Three lower bounds compared for a quartic potential in three dimensions

(a) A particle in three dimensions has H = −∇² + V with V = r⁴ + r³/2 − r/4 (ħ²/2m = 1). E₀ is its lowest energy. Bound E₀ by a solvable potential, by a factorization and by Temple's inequality.
(b) As in (a), with V = r⁴ + r³/2 − r/2.

Bounds are rounded outwards (lower ones down, upper ones up), and energy variances are rounded up. Gaps, percentages and ratios of misses come from the rounded numbers as printed.

(a) The ground state has no node, so work among radial states. Here ∇²ψ = ψ″ + 2ψ′/r, with weight r².

The harmonic potential V₀ = 9r²/4 has levels eₙ = (3/2)(4n + 3). Since
  V − V₀ + 13/12 = r⁴ + r³/2 − 9r²/4 − r/4 + 13/12 = (r − 1)²(r² + 5r/2 + 1/16) + (27/16)(r − 7/9)² ≥ 0
min–max gives E₀ ≥ 9/2 − 13/12 = 41/12.

For real W(r), integrating ‖ψ′ + Wψ‖² by parts gives H = A†A + U, with A = d/dr + W and U = V + div W − W², where div W = W′ + 2W/r (it is enough to treat ψ that vanish near r = 0). As A†A ≥ 0, E₀ ≥ inf U, and a number lies under U if the difference can be written with no negative term. With W = kr² + br + a, U = (1 − k²)r⁴ + (1/2 − 2bk)r³ − (2ak + b²)r² + (−2ab + 4k − 1/4)r + 3b − a² + 2a/r, and inf U is largest near a = 0.138, b = 0.862 and k = 0.725. For W = 7r²/10 + 22r/25 + 27/200,
  div W = 14r/5 + 66/25 + 27/(100r) and W² = 49r⁴/100 + 154r³/125 + 4817r²/5000 + 297r/1250 + 729/40000
  U = 51r⁴/100 − 183r³/250 − 4817r²/5000 + 5781r/2500 + 104871/40000 + 27/(100r)
  r(U − 803/200) = 51r⁵/100 − 183r⁴/250 − 4817r³/5000 + 5781r²/2500 − 55729r/40000 + 27/100 = (r − 1/2)²[(r − 11/10)²(51r/100 + 11/40) + (5/8)(r − 53/50)²] + (1/50)(r − 3/4)² ≥ 0
so E₀ ≥ 803/200 = 4.015.

Let E₁ be the next level in this sector. The harmonic potential V₀ = 4r² has levels eₙ = 2(4n + 3). Since
  V − V₀ + 13/4 = r⁴ + r³/2 − 4r² − r/4 + 13/4 = (r − 5/4)²(r² + 3r + 23/12) + (1/48)(r − 7/2)² ≥ 0
min–max gives E₁ ≥ 14 − 13/4 = 43/4. If E₁ ≥ ρ, then (H − E₀)(H − ρ) ≥ 0, so a state of mean energy η < ρ and variance σ² gives Temple's bounds η − σ²/(ρ − η) ≤ E₀ ≤ η.

For ψ = (1 + 3r)φ with φ = e^(−3r), (H − 5)ψ = (3r⁵ + 5r⁴/2 + r³/2 − 3r²/4 − 169r/4 + 22)φ. Averaging over the normalized φ², ⟨rⁿ⁺¹⟩/⟨rⁿ⟩ = (n + 3)/6, so ⟨r⟩ = 1/2, ⟨r²⟩ = 1/3, ⟨r³⟩ = 5/18, ⟨r⁴⟩ = 5/18, ⟨r⁵⟩ = 35/108, ⟨r⁶⟩ = 35/81, ⟨r⁷⟩ = 35/54, ⟨r⁸⟩ = 175/162, ⟨r⁹⟩ = 1925/972 and ⟨r¹⁰⟩ = 1925/486. Then
  ‖ψ‖² = ⟨9r² + 6r + 1⟩ = 3 + 3 + 1 = 7
  (ψ, (H − 5)ψ) = ⟨9r⁶ + 21r⁵/2 + 4r⁴ − 7r³/4 − 255r²/2 + 95r/4 + 22⟩ = 35/9 + 245/72 + 10/9 − 35/72 − 85/2 + 95/8 + 22 = −17/24
  ‖(H − 5)ψ‖² = ⟨9r¹⁰ + 15r⁹ + 37r⁸/4 − 2r⁷ − 257r⁶ − 80r⁵ + 1093r⁴/16 + 683r³/8 + 28033r²/16 − 1859r + 484⟩ = 1925/54 + 9625/324 + 6475/648 − 35/27 − 8995/81 − 700/27 + 5465/288 + 3415/144 + 28033/48 − 1859/2 + 484 = 306601/2592
so η = 5 + (−17/24)/7 = 823/168 and σ² = (306601/2592)/7 − (17/168)² < 16.9. Thus E₀ ≥ 823/168 − 16.9/(43/4 − 823/168) > 2.010.

So 4.015 ≤ E₀ ≤ 4.899, a gap of 21% of the zero-point energy (4.12). Numerically (uncertified) E₀ ≈ 4.0655. On the same scale the lower bounds 3.416, 4.015 and 2.010 miss it by 16%, 1.2% and 50%, and the upper by 20%. Here the factorization comes 0.6495/0.0505 ≈ 13 times closer than the solvable potential.

(b) The harmonic potential V₀ = 9r²/4 has levels eₙ = (3/2)(4n + 3). Since
  V − V₀ + 4/3 = r⁴ + r³/2 − 9r²/4 − r/2 + 4/3 = (r − 1)²(r² + 5r/2 + 1) + (3/4)(r − 2/3)² ≥ 0
min–max gives E₀ ≥ 9/2 − 4/3 = 19/6.

With W = br² + ar, U = (1 − b²)r⁴ + (1/2 − 2ab)r³ − a²r² + (4b − 1/2)r + 3a, and inf U is largest near a = 1.22 and b = 0.452. For W = 7r²/15 + 37r/30,
  div W = 28r/15 + 37/10 and W² = 49r⁴/225 + 259r³/225 + 1369r²/900
  U = 176r⁴/225 − 293r³/450 − 1369r²/900 + 41r/30 + 37/10
  U − 18/5 = r(r − 7/6)²(176r/225 + 317/270) + (83/540)(r − 4/5)² + 707r/48600 + 11/6750 ≥ 0
so E₀ ≥ 18/5 = 3.6.

The harmonic potential V₀ = 4r² has levels eₙ = 2(4n + 3). Since
  V − V₀ + 7/2 = r⁴ + r³/2 − 4r² − r/2 + 7/2 = (r − 5/4)²(r² + 3r + 5/4) + (11/16)(r − 3/2)² ≥ 0
min–max gives E₁ ≥ 14 − 7/2 = 21/2.

For ψ = (1 + 3r)φ with φ = e^(−3r), (H − 5)ψ = (3r⁵ + 5r⁴/2 + r³/2 − 3r²/2 − 85r/2 + 22)φ. Averaging over the normalized φ², ⟨rⁿ⁺¹⟩/⟨rⁿ⟩ = (n + 3)/6, so ⟨r⟩ = 1/2, ⟨r²⟩ = 1/3, ⟨r³⟩ = 5/18, ⟨r⁴⟩ = 5/18, ⟨r⁵⟩ = 35/108, ⟨r⁶⟩ = 35/81, ⟨r⁷⟩ = 35/54, ⟨r⁸⟩ = 175/162, ⟨r⁹⟩ = 1925/972 and ⟨r¹⁰⟩ = 1925/486. Then
  ‖ψ‖² = ⟨9r² + 6r + 1⟩ = 3 + 3 + 1 = 7
  (ψ, (H − 5)ψ) = ⟨9r⁶ + 21r⁵/2 + 4r⁴ − 4r³ − 129r² + 47r/2 + 22⟩ = 35/9 + 245/72 + 10/9 − 10/9 − 43 + 47/4 + 22 = −47/24
  ‖(H − 5)ψ‖² = ⟨9r¹⁰ + 15r⁹ + 37r⁸/4 − 13r⁷/2 − 1049r⁶/4 − 82r⁵ + 279r⁴/4 + 299r³/2 + 6961r²/4 − 1870r + 484⟩ = 1925/54 + 9625/324 + 6475/648 − 455/108 − 36715/324 − 1435/54 + 155/8 + 1495/36 + 6961/12 − 935 + 484 = 19639/162
so η = 5 + (−47/24)/7 = 793/168 and σ² = (19639/162)/7 − (47/168)² < 17.3. Thus E₀ ≥ 793/168 − 17.3/(21/2 − 793/168) > 1.72.

So 3.60 ≤ E₀ ≤ 4.73, a gap of 28% of the zero-point energy (4.00). Numerically (uncertified) E₀ ≈ 3.853. On the same scale the lower bounds 3.16, 3.60 and 1.72 miss it by 17%, 6.3% and 53%, and the upper by 22%. Here the factorization comes 0.693/0.253 ≈ 2.7 times closer than the solvable potential.